Order of two Bloch levels at Γ in a tetragonal lattice with space group P4̄c2

A particle in the infinite continuum has H = −∇² + V, with

V = −0.3 C₁ − 0.3 C₂ − 0.4 C₃ + 0.8 C₄
C₁ = cos 2z
C₂ = cos x cos 2z + cos y cos 2z
C₃ = cos x sin 2z − cos y sin 2z
C₄ = sin x sin y sin z

The coordinates are the phases bᵢ·r of the cell's reciprocal basis, so ∇² = ∂x² + ∂y² + 0.25∂z², with energies in units of ħ²b₁²/2m. Reciprocal vectors G = (h, j, l) have integer entries, and |G|² = h² + j² + 0.25l².

At Bloch vector k = (0, 0, 0), sector A is even under (x, y, z) → (−y, −x, −z + π), and odd under (−x, y, z + π). Sector B is odd under (−x, y, z + π) and (−y, −x, −z + π). Bound their lowest levels, E_A and E_B, and Δ = E_B − E_A.

Bounds are rounded outwards (lower ones down, upper ones up), and each term in a sum's upper bound is rounded up. Percentages, and bounds on Δ for this V, come from the printed numbers.

Term by term V ≥ −(0.3×1 + 0.3×2 + 0.4×2 + 0.8×1) = −2.5, and subdividing the cell proves V ≥ v = −0.901.

Sector A has symmetrized waves of kinetic energy 0.25, 1.25, 1.25, …, of which eight are needed.

function | kinetic energy t | mean square
f₁ = sin z | 0.25 | 1/2
f₂ = cos x cos z − cos y cos z | 1.25 | 1/2
f₃ = cos x sin z + cos y sin z | 1.25 | 1/2
f₄ = sin x sin y | 2 | 1/4
f₅ = sin 3z | 2.25 | 1/2
f₆ = sin x sin y cos 2z | 3 | 1/8
f₇ = cos x cos 3z − cos y cos 3z | 3.25 | 1/2
f₈ = cos x sin 3z + cos y sin 3z | 3.25 | 1/2

C₁f₁ = −(1/2) f₁ + (1/2) f₅
C₂f₁ = −(1/2) f₃ + (1/2) f₈
C₃f₁ = (1/2) f₂ − (1/2) f₇
C₄f₁ = (1/2) f₄ − (1/2) f₆
Vf₁ = 0.15 f₁ − 0.2 f₂ + 0.15 f₃ + 0.4 f₄ − 0.15 f₅ − 0.4 f₆ + 0.2 f₇ − 0.15 f₈

So f₁ has energy θ = 0.25 + 0.15 = 0.4, and squared couplings (after normalization) w₂ = 0.2² = 0.04, w₃ = 0.15² = 0.0225, w₄ = 0.4²/2 = 0.08, w₅ = 0.15² = 0.0225, w₆ = 0.4²/4 = 0.04, w₇ = 0.2² = 0.04 and w₈ = 0.15² = 0.0225. Orthogonal to f₁, H ≥ t + v ≥ 1.25 − 0.901 = 0.349. By the Schur complement, any E below 0.349 with Σ w/(t + v − E) ≤ θ − E is a lower bound. At E = 0.04 the sum is 0.0625/0.309 + 0.08/1.059 + 0.0225/1.309 + 0.04/2.059 + 0.0625/2.309 ≤ 0.203 + 0.076 + 0.018 + 0.020 + 0.028 = 0.345, and θ − E = 0.36, so E_A ≥ 0.04. Temple's inequality gives nothing from f₁, since 0.349, the bound on the sector's second level, doesn't exceed θ. V averages 0 in f₄, so f₁ + u f₄ has energy (0.4 + 0.4 u + u²)/(1 + 0.5 u²), and u = −0.24 gives E_A ≤ 0.36.

Sector B starts at t = 0.25, 1.25, 1.25, …, of which seven are needed.

function | t | mean square
g₁ = cos z | 0.25 | 1/2
g₂ = cos x cos z + cos y cos z | 1.25 | 1/2
g₃ = cos x sin z − cos y sin z | 1.25 | 1/2
g₄ = cos 3z | 2.25 | 1/2
g₅ = sin x sin y sin 2z | 3 | 1/8
g₆ = cos x cos 3z + cos y cos 3z | 3.25 | 1/2
g₇ = cos x sin 3z − cos y sin 3z | 3.25 | 1/2

C₁g₁ = (1/2) g₁ + (1/2) g₄
C₂g₁ = (1/2) g₂ + (1/2) g₆
C₃g₁ = (1/2) g₃ + (1/2) g₇
C₄g₁ = (1/2) g₅
Vg₁ = −0.15 g₁ − 0.15 g₂ − 0.2 g₃ − 0.15 g₄ + 0.4 g₅ − 0.15 g₆ − 0.2 g₇

Here θ = 0.25 − 0.15 = 0.1, and w₂ = 0.15² = 0.0225, w₃ = 0.2² = 0.04, w₄ = 0.15² = 0.0225, w₅ = 0.4²/4 = 0.04, w₆ = 0.15² = 0.0225 and w₇ = 0.2² = 0.04. E must stay below 1.25 − 0.901 = 0.349. At E = −0.11 the sum is 0.0625/0.459 + 0.0225/1.459 + 0.04/2.209 + 0.0625/2.459 ≤ 0.137 + 0.016 + 0.019 + 0.026 = 0.198, and θ − E = 0.21, so E_B ≥ −0.11. Temple's inequality, with variance Σw = 0.1875, gives 0.1 − 0.1875/0.249 ≥ −0.66. V averages 0.15 in g₃, so g₁ + u g₃ has energy (0.1 − 0.4 u + 1.4 u²)/(1 + u²), and u = 0.15 gives E_B ≤ 0.07.

So far −0.47 ≤ Δ ≤ 0.03, which leaves the order open. Now let P project on a sector's n functions of least kinetic energy, listed above or not. Ritz's upper bound ignores the rest. Schur's lower bound keeps the couplings to them, but lowers V to −0.901 among them. Aronszajn's lowers W = V + 0.901 ≥ 0 to WP(PWP)⁻¹PW, and also bounds the second level, which Temple's inequality needs.

sector | n | Ritz (upper) | Schur | Aronszajn | Temple | (upper − best lower)/splitting | time
A | 1 | 0.40 | 0.05 | 0.10 | no bound | 124% | 5 ms
A | 3 | 0.33 | 0.17 | 0.19 | 0.01 | 58% | 5 ms
A | 7 | 0.262 | 0.239 | 0.239 | 0.190 | 9.5% | 6 ms
A | 18 | 0.24564 | 0.24498 | 0.24500 | 0.24074 | 0.27% | 7 ms
A | 42 | 0.2450776 | 0.2450713 | 0.2450714 | 0.2449890 | 0.0026% | 8 ms
A | 95 | 0.24507182 | 0.24507180 | 0.24507180 | 0.24507172 | 8.3×10⁻⁶% | 19 ms
B | 1 | 0.10 | −0.10 | −0.07 | −0.66 | 71% | 5 ms
B | 3 | 0.049 | −0.018 | −0.011 | −0.103 | 25% | 5 ms
B | 8 | 0.0056 | 0.0037 | 0.0038 | −0.0022 | 0.75% | 5 ms
B | 20 | 0.00431 | 0.00402 | 0.00403 | 0.00236 | 0.12% | 5 ms
B | 44 | 0.00406150 | 0.00406058 | 0.00406060 | 0.00404993 | 0.00037% | 11 ms

Hence −0.24101122 ≤ Δ ≤ −0.24101030, and B is lower. Among all the levels at this k (uncertified), E_A is band 3 and E_B is band 2.

First-order perturbation theory gives Δ = −0.3. Second order gives 0.4 − 0.0625/1 − 0.08/1.75 − 0.0225/2 − 0.04/2.75 − 0.0625/3 ≈ 0.245157 for A, which is provably too high, by about 0.035% of |Δ|. For B it gives 0.1 − 0.0625/1 − 0.0225/2 − 0.04/2.75 − 0.0625/3 ≈ −0.009129, which is provably too low, by about 5.5% of |Δ|.

By Hellmann–Feynman, ⟨C⟩ is a level's slope in that term's amplitude. The means in the converged states are uncertified, and the last column is proved.

term | mean in f₁ | in state A | in g₁ | in state B | Δ without the term
C₁ | −1/2 | −0.37 | 1/2 | 0.55 | [0.0402, 0.0403]
C₂ | 0 | 0.13 | 0 | 0.21 | [−0.230, −0.229]
C₃ | 0 | 0.31 | 0 | 0.20 | [−0.264, −0.263]
C₄ | 0 | −0.12 | 0 | −0.03 | [−0.280, −0.279]

Removing C₁ reverses the order.